24 particles with the inverse-cube repulsion 1/r³ in a periodic 2D cell

24 identical classical particles lie in a periodic cell of area 24, which is a 60° rhombus. They and their images interact by v(r) = 1/r³. Enclose e₀, the least value of the energy per particle e.

Bounds, including those on the frustration, are rounded outwards (lower ones down, upper ones up). Gaps come from the printed bounds.

The edges are 5.264, 5.264, and the wave exp(2πik·x) with indices (n₁ n₂) has k² = q/20.785, where q = n₁² + n₂² − n₁n₂. Take Ewald's split v = s + w with s = ∫ exp(−τr²) τ^(1/2) dτ/Γ(3/2) over τ > π, and let a hat denote the Fourier transform. Then e = b + ½ Σ s(r) + ½ Σ m ŵ(k). The first sum is over a particle's partners and images, averaged over particles, and the second over k ≠ 0, with m = |Σ exp(2πik·x)|²/576. The constant is b = [ŵ(0) − w(0)]/2 = 4.18879. Both sums are nonnegative, so e₀ ≥ 4.188.

A Bravais lattice fits if its reciprocal basis has integer indices with determinant ±24. The best found are:
basis | q | first three r (partners) | ½ Σ s | ½ Σ m ŵ | e, at most
(1 5) (5 1) | 21, 21 | 1.005 (4), 1.316 (2), 1.52 (2) | 0.19483 | 0.12335 | 4.5070
(5 2) (3 6) | 19, 27 | 0.956 (2), 1.14 (2), 1.161 (2) | 0.19559 | 0.12293 | 4.5074
(4 0) (1 6) | 16, 31 | 0.877 (2), 1.221 (4), 1.741 (4) | 0.300 | 0.174 | 4.663
(4 0) (2 6) | 16, 28 | 0.877 (2), 1.161 (2), 1.316 (2) | 0.3023 | 0.1751 | 4.667
The best of 304 numerical descents is lower by 0.0180. A particle's nearest partners average 1.5 at 0.98–1.00, 0.5 at 1.01, 0.5 at 1.04, 0.5 at 1.07, 1.25 at 1.09–1.10 and 0.75 at 1.13, and its verified energy gives e₀ ≤ 4.4890.

Following Delsarte and Yudin, move a function g(x) = Σ g_k cos(2πk·x)/24 from the first sum to the second. Both stay nonnegative if g lies below s summed over images and g_k ≥ −ŵ(k), and the bound rises by [g₀ − g(0)]/2. Linear programs find g, and Taylor bounds on boxes prove the inequality. Gaps are relative to the 0.300 between b and the upper bound. Unused waves have g_k = 0, so their ½ Σ m ŵ is dropped, which is listed for the best trial on the same scale. The relaxed (dual) optimum can give an unused wave an impossible m ≤ −0.002, and the first with k² < 5.5 is named.
q up to | waves | lower bound | gap | dropped | violated | seconds
4 | 18 | 4.208 | 94% | 39% | m(3 2) = −0.29 | 0.06
13 | 54 | 4.324 | 55% | 36% | m(4 4) = −0.36 | 0.1
21 | 84 | 4.364 | 42% | 20% | m(6 5) = −0.057 | 0.1
43 | 162 | 4.4493 | 13% | under 0.1% | m(7 7) = −0.13 | 0.1
67 | 252 | 4.4519 | 12% | under 0.1% | m(9 8) = −0.013 | 0.2
103 | 378 | 4.4522 | 12% | under 0.1% | m(12 6) = −0.034 | 0.2
So 4.4522 ≤ e₀ ≤ 4.4890.

Some waves of the best certificate, with m averaged over those related by symmetry (uncertified; 0 means zero within the solvers' tolerance):
indices | number | q | k | ŵ | ŵ + g_k | m, relaxed | m, trial
(1 1) | 6 | 1 | 0.219 | 5.76 | 6.25 | 0 | 9×10⁻⁵
(2 1) | 6 | 3 | 0.380 | 2.87 | 3.11 | 0 | 0.0002
(2 2) | 6 | 4 | 0.439 | 2.16 | 2.34 | 0 | 0.0001
(3 2) | 12 | 7 | 0.580 | 1.02 | 1.02 | 0 | 0.00048
(3 3) | 6 | 9 | 0.658 | 0.651 | 0.588 | 0 | 0.00050
(4 2) | 6 | 12 | 0.760 | 0.344 | 0.248 | 0 | 0.0013
(4 3) | 12 | 13 | 0.791 | 0.280 | 0.177 | 0 | 0.0022
(4 4) | 6 | 16 | 0.877 | 0.154 | 0.0395 | 0 | 0.012
(5 3) | 12 | 19 | 0.956 | 0.0866 | 0 | 0.00093 | 0.029
(5 4) | 12 | 21 | 1.005 | 0.0594 | 0 | 0.11 | 0.079
(5 5) | 6 | 25 | 1.097 | 0.0284 | 0 | 0.74 | 0.64
(6 3) | 6 | 27 | 1.140 | 0.0198 | 0 | 0.037 | 0.018
(6 4) | 12 | 28 | 1.161 | 0.0165 | 0 | 0.0075 | 0.016
(6 5) | 12 | 31 | 1.221 | 0.00968 | 0.0011 | 0 | 0.021
(6 6) | 6 | 36 | 1.316 | 0.00403 | 0.017 | 0 | 0.0024
Over all waves, and from unrounded values, the trial's ½ Σ (ŵ + g_k) m is 45% of the gap, with 8% from (3 2), and its pairs' s − g is the rest.

The infinite triangular crystal has e = 4.4464. This cell provably frustrates it, by between 0.0058 and 0.043 per particle.